A waveguide of width 3 with one bulge

x | 0 | 1 | 3 | 7 | 9 | 15 | 21
ceiling | 3 | 2 | 3 | 2 | 3 | 4 | 3
floor | 0 | 1 | 0 | 1 | 0 | −1 | 0

Two hard walls run straight between these heights, and level beyond them. Bound the eigenvalues λₙ of −∇² below the continuum.

Bounds are rounded outwards (lower ones down, upper ones up), and all levels with the potential V are rounded down. Gaps and percentages come from the printed numbers, and those over 300% keep two significant digits.

The continuum's edge is π²/9 = 1.096623. A cross-section of width w costs at least V = π²/w², so the lowest level of −f″ + Vf is a lower bound. Trial states f(x) times the local transverse ground state instead see W = V + (π²(a² + ab + b²)/3 + (a − b)²/4)/w², where a and b are the floor's and ceiling's slopes. So every level of −f″ + Wf is an upper bound (Born–Huang).

x | w | a, b | Ww²
0 to 1 | 3 to 1 | 1, −1 | 4π²/3 + 1 = 14.16
1 to 3 | 1 to 3 | −1/2, 1/2 | 13π²/12 + 1/4 = 10.94
3 to 7 | 3 to 1 | 1/4, −1/4 | 49π²/48 + 1/16 = 10.14
7 to 9 | 1 to 3 | −1/2, 1/2 | 13π²/12 + 1/4 = 10.94
9 to 15 | 3 to 5 | −1/6, 1/6 | 109π²/108 + 1/36 = 9.989
15 to 21 | 5 to 3 | 1/6, −1/6 | 109π²/108 + 1/36 = 9.989

At the energy edge − κ², the solution that decays on the left starts with f′/f = κ. By Sturm, a level lies lower exactly if f has a node or ends with f′/f < −κ. In unit steps, integrate with each step's least V at κ = 0.75, and with its largest W at κ = 0.68. The integration carries unrounded values.

to x | w there | least V | f′/f | largest W | f′/f
1 | 1 | 1.097 | 0.750 | 14.159 | 3.674
2 | 2 | 2.467 | 1.340 | 10.942 | 3.211
3 | 3 | 1.097 | 0.851 | 2.736 | 1.511
4 | 5/2 | 1.097 | 0.771 | 1.622 | 1.052
5 | 2 | 1.579 | 0.986 | 2.534 | 1.355
6 | 3/2 | 2.467 | 1.361 | 4.506 | 1.953
7 | 1 | 4.386 | 1.949 | 10.138 | 3.080
8 | 2 | 2.467 | 1.420 | 10.942 | 3.210
9 | 3 | 1.097 | 0.861 | 2.736 | 1.511
10 | 10/3 | 0.888 | 0.665 | 1.110 | 0.833
11 | 11/3 | 0.734 | 0.525 | 0.899 | 0.609
12 | 4 | 0.617 | 0.401 | 0.743 | 0.450
13 | 13/3 | 0.526 | 0.280 | 0.624 | 0.303
14 | 14/3 | 0.453 | 0.153 | 0.532 | 0.150
15 | 5 | 0.395 | 0.006 | 0.459 | −0.032
16 | 14/3 | 0.395 | −0.140 | 0.459 | −0.226
17 | 13/3 | 0.453 | −0.260 | 0.532 | −0.433
18 | 4 | 0.526 | −0.364 | 0.624 | −0.782
19 | 11/3 | 0.617 | −0.439 | 0.743 | −2.767
20 | 10/3 | 0.734 | −0.427 | 0.899 | node
21 | 3 | 0.888 | −0.178 | 1.110 | –

The first ends above −0.75 with no node, so no level is below 0.5341. The second has a node, so λ₁ ≤ 0.6343. These and finer steps give these levels, where with V only the first is a bound:

step | levels with V | with W
1 | 0.5362, 0.7991, 1.0388 | 0.6198, 0.9209
1/4 | 0.5609, 0.8380, 1.0784 | 0.5862, 0.8745
1/32 | 0.5689, 0.8500, 1.08840 | 0.5775, 0.8618, 1.09534

Cutting off a lead 1.5 widths down with a Robin wall of coefficient κ leaves a tail that costs at least its threshold minus κ². So λₙ is at least the smaller of that and the cut region's n-th level, which finite elements bound by Lehmann–Goerisch. The same functions, with tails that decay at the rate κ, give upper bounds. Binding is the edge minus the upper bound.

n | κ | lower | upper | binding/edge | gap/binding
1 | 0.7219 | 0.575288 | 0.575289 | 47.5% | 0.00019%
2 | 0.487 | 0.859387 | 0.859388 | 21.6% | 0.00042%
3 | 0.05228 | 1.093885 | 1.093888 | 0.25% | 0.11%

Neumann cuts at x = 0 and 21 leave level 4 at or above 1.423, so exactly three levels lie below the edge. Of the binding energies of the first three, in steps of 1/32, V gives 101%, 104% and 300%, and W gives 100%, 99% and 47%.